Symmetry sectors of the spin-1/2 XXZ model on a strip of three triangles

The bonds ⟨ij⟩ are 1–2, 1–3, 2–3, 2–4, 3–4, 3–5, 4–5. H = Σ J [SᵢˣSⱼˣ + SᵢʸSⱼʸ + Δ SᵢᶻSⱼᶻ], in the sector whose total Sᶻ is N below its maximum. Enclose the lowest eigenvalue E₀, and find its symmetry, for
  (a) N = 2; J = 4 on 1–2, 2–4, 4–5 and 8 elsewhere; Δ = 1
  (b) N = 2; J = 8 on 1–3, 2–4, 3–5 and 4 elsewhere; Δ = 1
  (c) N = 2; J = 4; Δ = 1
  (d) N = 2; J = 8 on 1–2, 4–5, 16 on 1–3, 3–5 and 4 elsewhere; Δ = 1

The distance from E₀ to the levels of any other sector is rounded down.

(a) Split the 10 states by their sign under the site swap (1 5)(2 4). In a sector, the amplitudes of a few configurations fix the rest, and each row below gives Hψ at one of them.

Sector (+), on ↓↓↑↑↑, ↓↑↓↑↑, ↓↑↑↓↑, ↓↑↑↑↓, ↑↓↓↑↑, ↑↓↑↓↑: [[1, 4, 2, 0, 4, 0], [4, −3, 4, 4, 2, 0], [2, 4, −3, 2, 4, 2], [0, 8, 4, −1, 0, 0], [4, 2, 4, 0, −3, 4], [0, 0, 4, 0, 8, −1]]. Its characteristic polynomial is x⁶ + 10x⁵ − 117x⁴ − 1380x³ − 153x² + 17658x − 8019 = (x − 11)(x − 3)(x + 9)²(x² + 6x − 3). The factor x² + 6x − 3 first vanishes at −3 − 2√3 ≈ −6.46. The lowest root is −9.

Sector (−), on ↓↓↑↑↑, ↓↑↓↑↑, ↓↑↑↓↑, ↑↓↓↑↑: [[1, 4, 2, 4], [4, −3, 4, 2], [2, 4, −3, −4], [4, 2, −4, −7]]. Its polynomial is x⁴ + 12x³ − 34x² − 420x + 73 = (x² − 6x + 1)(x² + 18x + 73). The factor x² + 18x + 73 first vanishes at −9 − 2√2 ≈ −11.83 and x² − 6x + 1 first vanishes at 3 − 2√2 ≈ 0.17. The lowest root is −9 − 2√2 ≈ −11.8284.

So E₀ = −9 − 2√2 ≈ −11.8284, in sector (−). Every level of the other sector is at least 2.82 higher. A bound from the fully symmetric sector alone would have been false.

(b) Split the 10 states by their sign under the site swap (1 5)(2 4).

Sector (+), on ↓↓↑↑↑, ↓↑↓↑↑, ↓↑↑↓↑, ↓↑↑↑↓, ↑↓↓↑↑, ↑↓↑↓↑: [[0, 2, 4, 0, 4, 0], [2, 0, 2, 4, 2, 0], [4, 2, −4, 2, 4, 2], [0, 8, 4, −2, 0, 0], [4, 2, 4, 0, −2, 2], [0, 0, 4, 0, 4, 2]]. Its polynomial is x⁶ + 6x⁵ − 112x⁴ − 728x³ + 1584x² + 9920x − 9600 = (x − 10)(x + 6)(x² + 2x − 20)(x² + 8x − 8). The factor x² + 8x − 8 first vanishes at −4 − 2√6 ≈ −8.90 and x² + 2x − 20 first vanishes at −1 − √21 ≈ −5.58. The lowest root is −4 − 2√6 ≈ −8.8990.

Sector (−), on ↓↓↑↑↑, ↓↑↓↑↑, ↓↑↑↓↑, ↑↓↓↑↑: [[0, 2, 4, 4], [2, 0, 2, 2], [4, 2, −4, −4], [4, 2, −4, −10]]. Its polynomial is x⁴ + 14x³ − 20x² − 240x − 288 = (x² − 2x − 12)(x² + 16x + 24). The factor x² + 16x + 24 first vanishes at −8 − 2√10 ≈ −14.32 and x² − 2x − 12 first vanishes at 1 − √13 ≈ −2.61. The lowest root is −8 − 2√10 ≈ −14.3246.

So E₀ = −8 − 2√10 ≈ −14.3246, in sector (−). Every level of the other sector is at least 5.42 higher. A bound from the fully symmetric sector alone would have been false.

(c) Split the 10 states by their sign under the site swap (1 5)(2 4).

Sector (+), on ↓↓↑↑↑, ↓↑↓↑↑, ↓↑↑↓↑, ↓↑↑↑↓, ↑↓↓↑↑, ↑↓↑↓↑: [[1, 2, 2, 0, 2, 0], [2, −1, 2, 2, 2, 0], [2, 2, −3, 2, 2, 2], [0, 4, 4, −1, 0, 0], [2, 2, 2, 0, −1, 2], [0, 0, 4, 0, 4, −1]]. Its polynomial is x⁶ + 6x⁵ − 45x⁴ − 316x³ − 153x² + 822x − 315 = (x − 7)(x − 1)(x + 3)(x + 5)(x² + 6x − 3). The lowest root is −3 − 2√3 ≈ −6.4641.

Sector (−), on ↓↓↑↑↑, ↓↑↓↑↑, ↓↑↑↓↑, ↑↓↓↑↑: [[1, 2, 2, 2], [2, −1, 2, 2], [2, 2, −3, −2], [2, 2, −2, −5]]. Its polynomial is x⁴ + 8x³ − 10x² − 104x − 119 = (x² − 2x − 7)(x² + 10x + 17). The factor x² + 10x + 17 first vanishes at −5 − 2√2 ≈ −7.83 and x² − 2x − 7 first vanishes at 1 − 2√2 ≈ −1.83. The lowest root is −5 − 2√2 ≈ −7.8284.

So E₀ = −5 − 2√2 ≈ −7.8284, in sector (−). Every level of the other sector is at least 1.36 higher. A bound from the fully symmetric sector alone would have been false.

(d) Split the 10 states by their sign under the site swap (1 5)(2 4).

Sector (+), on ↓↓↑↑↑, ↓↑↓↑↑, ↓↑↑↓↑, ↓↑↑↑↓, ↑↓↓↑↑, ↑↓↑↓↑: [[3, 2, 2, 0, 8, 0], [2, −1, 2, 8, 4, 0], [2, 2, −5, 4, 8, 4], [0, 16, 8, −9, 0, 0], [8, 4, 8, 0, −7, 2], [0, 0, 8, 0, 4, 3]]. Its polynomial is x⁶ + 16x⁵ − 315x⁴ − 4064x³ + 20659x² + 135120x − 552825 = (x − 15)(x − 5)(x + 7)(x + 13)(x² + 16x − 81). The lowest root is −8 − √145 ≈ −20.0416.

Sector (−), on ↓↓↑↑↑, ↓↑↓↑↑, ↓↑↑↓↑, ↑↓↓↑↑: [[3, 2, 2, 8], [2, −1, 2, 4], [2, 2, −5, −8], [8, 4, −8, −11]]. Its polynomial is x⁴ + 14x³ − 136x² − 350x − 41 = (x² − 8x − 1)(x² + 22x + 41). The factor x² + 22x + 41 first vanishes at −11 − 4√5 ≈ −19.94 and x² − 8x − 1 first vanishes at 4 − √17 ≈ −0.12. The lowest root is −11 − 4√5 ≈ −19.9443.

So E₀ = −8 − √145 ≈ −20.0416, in sector (+). Every level of the other sector is at least 0.09 higher.